Energy bounds for the spin-½ Heisenberg chain with bonds from the substitution A → AB, B → BBBA

An infinite chain has spins Sₙ of length ½ (ħ = 1). A bond of type A adds −0.5 Sₙ·Sₙ₊₁ to H, and one of type B adds Sₙ·Sₙ₊₁. The letters are those of the infinite word that A → AB, B → BBBA generates. Bound the ground-state energy per site, e.

Bounds are rounded outwards (lower ones down, upper ones up). Gaps come from the printed bounds.

The word begins ABBBBABBBABBBABBBAABBBBA. The letter counts transform by [[1, 1], [1, 3]], with leading eigenvalue 2 + √2, so A and B have frequencies (2 − √2)/2 and √2/2. Counting longer words in the substituted ones gives theirs likewise. Share each term equally among the windows of three spins that hold it. H is the sum of the windows' operators, so e is at least the mean of their lowest levels.

bonds | frequency | operator | lowest level
AA | (8 − 5√2)/14 | −0.25 S₁·S₂ − 0.25 S₂·S₃ | −0.125
AB | (3 − √2)/7 | −0.25 S₁·S₂ + 0.5 S₂·S₃ | −(1 + 2√7)/16 ≈ −0.3932
BA | (3 − √2)/7 | 0.5 S₁·S₂ − 0.25 S₂·S₃ | −(1 + 2√7)/16 ≈ −0.3932
BB | (−6 + 9√2)/14 | 0.5 S₁·S₂ + 0.5 S₂·S₃ | −0.5

So e ≥ −0.4268.

On four spins equal shares give −0.4254. Shares may depend on the word, if they still add up along the chain. These optimized and rounded ones do better:

bonds | frequency | operator | lowest level
AAB | (8 − 5√2)/14 | −0.1 S₁·S₂ − 0.15 S₂·S₃ | −0.0625
ABA | (13 − 9√2)/14 | −0.25 S₁·S₂ + S₂·S₃ − 0.25 S₃·S₄ | −(1 + 2√7)/8 ≈ −0.7864
ABB | (−1 + √2)/2 | −0.25 S₁·S₂ + 0.7 S₂·S₃ + 0.3 S₃·S₄ | −0.5815
BAA | (8 − 5√2)/14 | −0.15 S₂·S₃ − 0.1 S₃·S₄ | −0.0625
BAB | (−2 + 3√2)/14 | 0 | 0
BBA | (−1 + √2)/2 | 0.3 S₁·S₂ + 0.7 S₂·S₃ − 0.25 S₃·S₄ | −0.5815
BBB | (1 + 2√2)/14 | 0.3 S₁·S₂ + 0.4 S₂·S₃ + 0.3 S₃·S₄ | −(5 + 2√7)/20 ≈ −0.5146

So e ≥ −0.4052.

On five spins equal shares give −0.4104. These optimized and rounded ones do better:

bonds | frequency | operator | lowest level
AABA | (13 − 9√2)/14 | 0 | 0
AABB | (−5 + 4√2)/14 | −0.3 S₂·S₃ + 0.2 S₃·S₄ + 0.1 S₄·S₅ | −0.2145
ABAB | (13 − 9√2)/14 | −0.5 S₁·S₂ + S₂·S₃ − 0.3 S₃·S₄ | −(1 + 2√61)/20 ≈ −0.8310
ABBB | (−1 + √2)/2 | −0.2 S₁·S₂ + 0.6 S₂·S₃ + 0.4 S₃·S₄ + 0.2 S₄·S₅ | −0.6604
BAAB | (8 − 5√2)/14 | 0 | 0
BABB | (−2 + 3√2)/14 | 0.2 S₃·S₄ + 0.1 S₄·S₅ | −(3 + 2√3)/40 ≈ −0.1616
BBAA | (8 − 5√2)/14 | 0.1 S₁·S₂ + 0.3 S₂·S₃ − 0.3 S₃·S₄ | −0.275
BBAB | (−15 + 12√2)/14 | 0.1 S₁·S₂ + 0.3 S₂·S₃ − 0.1 S₃·S₄ | −0.2416
BBBA | (−1 + √2)/2 | 0.2 S₁·S₂ + 0.4 S₂·S₃ + 0.5 S₃·S₄ − 0.2 S₄·S₅ | −0.5959
BBBB | (8 − 5√2)/14 | 0.2 S₁·S₂ + 0.3 S₂·S₃ + 0.3 S₃·S₄ + 0.2 S₄·S₅ | −0.4692

So e ≥ −0.3957.

From above, cut the chain into blocks in symmetrized ground states, so that cut bonds average to zero. For example, open blocks have ground energies −0.125 for A, −0.750 for B, −0.908 for AAB, −0.866 for ABA, −1.094 for ABB, −1.521 for BAB and −1.616 for BBB. Optimized cuts give e ≤ −0.331 for blocks of up to 2 spins, −0.363 for 4, −0.3746 for 6, −0.3769 for 8, −0.3780 for 10, −0.3788 for 12 and −0.3796 for 14. With up to six, the main blocks are BBB (48% of the spins), ABBBB (25%) and BBBB (10%). After 5 substitutions A and B become blocks of 232 and 560 spins that tile the chain with the frequencies of A and B. On them, matrix-product states of bond dimension 16 have energies of at most −88.07 and −213.86, so the mean energy over the mean length gives e ≤ −0.3815.

In the optimized lower bounds below, each window may pass to the next any operator on their common spins, which can beat the shares printed above. A gap is the distance to −0.3815, as a fraction of |e| ≈ 0.3815.

spins | words | equal shares | gap | optimized | gap | time
3 | 4 | −0.4268 | 12% | −0.4268 | 12% | 0.1 s
4 | 7 | −0.4254 | 12% | −0.403 | 5.6% | 0.3 s
5 | 10 | −0.4104 | 7.6% | −0.394 | 3.3% | 0.7 s
6 | 13 | −0.407 | 6.7% | −0.3859 | 1.2% | 2 s
7 | 17 | −0.402 | 5.4% | −0.3837 | 0.58% | 3 s
8 | 20 | −0.400 | 4.8% | −0.38321 | 0.45% | 19 s

Hence −0.38321 ≤ e ≤ −0.3815. The lower bound comes from the optimized windows of eight spins in this table, by a separate certificate that is not printed.